Squares of differential operators for a position-dependent mass

(a) On the line, with p = −i d/dx, let H = (1/2)px²p + p² + 6x⁴. Enclose E₀, the infimum of ⟨H⟩.
(b) As in (a), with H = 3px²p + p² + 6x⁴.
(c) As in (a), with H = 4px²p + p² + 6x⁴.

Bounds are rounded outwards (lower ones down, upper ones up). Gaps and percentages come from the rounded numbers as printed.

(a) H is real, so take ψ real. Products are reduced by parts: ∫fψψ′ = −½∫f′ψ².

The squares
  6‖x²ψ − (1/3)ψ‖² = ⟨6x⁴ − 4x² + 2/3⟩
  (1/2)‖xψ′‖² = ⟨(1/2)px²p⟩
  ‖ψ′ + 2xψ‖² = ⟨p² + 4x² − 2⟩
add up to ⟨H − 4/3⟩, so E₀ ≥ 4/3 > 1.333.

Mixing xψ′ into the squares does better:
  6‖x²ψ + (17/60)xψ′ − (1/15)ψ‖² = ⟨(289/600)px²p + 6x⁴ − (59/10)x² + 7/50⟩
  (11/600)‖xψ′ + (8/11)ψ‖² = ⟨(11/600)px²p − 1/275⟩
  ‖ψ′ + (12/5)xψ‖² = ⟨p² + (144/25)x² − 12/5⟩
  (7/50)‖xψ‖² = ⟨(7/50)x²⟩
These add up to ⟨H − 249/110⟩, so E₀ ≥ 249/110 > 2.263.

The state e^(−5x²/4) has ⟨px²p⟩ = 3/4, ⟨p²⟩ = 5/4 and ⟨x⁴⟩ = 3/25, so E₀ ≤ 3/8 + 5/4 + 18/25 = 469/200 = 2.345.

So 2.263 ≤ E₀ ≤ 2.345, a gap of 3.9% of the height above the least value of H's Weyl symbol (2.08). Numerically (uncertified) E₀ ≈ 2.3345. On the same scale the lower bounds 1.333 and 2.263 miss it by 48% and 3.4%, and the upper by 0.50%.

(b) The squares
  6‖x²ψ − (1/3)ψ‖² = ⟨6x⁴ − 4x² + 2/3⟩
  3‖xψ′‖² = ⟨3px²p⟩
  ‖ψ′ + 2xψ‖² = ⟨p² + 4x² − 2⟩
add up to ⟨H − 4/3⟩, so E₀ ≥ 4/3 > 1.33.

Mixing xψ′ into the squares does better:
  6‖x²ψ + (25/36)xψ′ + (7/36)ψ‖² = ⟨(625/216)px²p + 6x⁴ − (61/6)x² − 7/12⟩
  (23/216)‖xψ′ + (5/23)ψ‖² = ⟨(23/216)px²p − 5/276⟩
  ‖ψ′ + (19/6)xψ‖² = ⟨p² + (361/36)x² − 19/6⟩
  (5/36)‖xψ‖² = ⟨(5/36)x²⟩
These add up to ⟨H − 260/69⟩, so E₀ ≥ 260/69 > 3.76.

The state e^(−3x²/2) has ⟨px²p⟩ = 3/4, ⟨p²⟩ = 3/2 and ⟨x⁴⟩ = 1/12, so E₀ ≤ 9/4 + 3/2 + 1/2 = 17/4 = 4.25.

So 3.76 ≤ E₀ ≤ 4.25, a gap of 19% of the height above the least value of H's Weyl symbol (2.59). Numerically (uncertified) E₀ ≈ 4.094. On the same scale the lower bounds 1.33 and 3.76 miss it by 107% and 13%, and the upper by 6.0%.

(c) The squares
  6‖x²ψ − (1/3)ψ‖² = ⟨6x⁴ − 4x² + 2/3⟩
  4‖xψ′‖² = ⟨4px²p⟩
  ‖ψ′ + 2xψ‖² = ⟨p² + 4x² − 2⟩
add up to ⟨H − 4/3⟩, so E₀ ≥ 4/3 > 1.33.

Mixing xψ′ into the squares does better:
  6‖x²ψ + (4/5)xψ′ + (7/30)ψ‖² = ⟨(96/25)px²p + 6x⁴ − (58/5)x² − 119/150⟩
  (4/25)‖xψ′ + (1/2)ψ‖² = ⟨(4/25)px²p − 1/25⟩
  ‖ψ′ + (17/5)xψ‖² = ⟨p² + (289/25)x² − 17/5⟩
  (1/25)‖xψ‖² = ⟨(1/25)x²⟩
These add up to ⟨H − 127/30⟩, so E₀ ≥ 127/30 > 4.23.

The state e^(−3x²/2) has ⟨px²p⟩ = 3/4, ⟨p²⟩ = 3/2 and ⟨x⁴⟩ = 1/12, so E₀ ≤ 3 + 3/2 + 1/2 = 5.

So 4.23 ≤ E₀ ≤ 5.00, a gap of 28% of the height above the least value of H's Weyl symbol (2.73). Numerically (uncertified) E₀ ≈ 4.733. On the same scale the lower bounds 1.33 and 4.23 miss it by 125% and 18%, and the upper by 9.8%.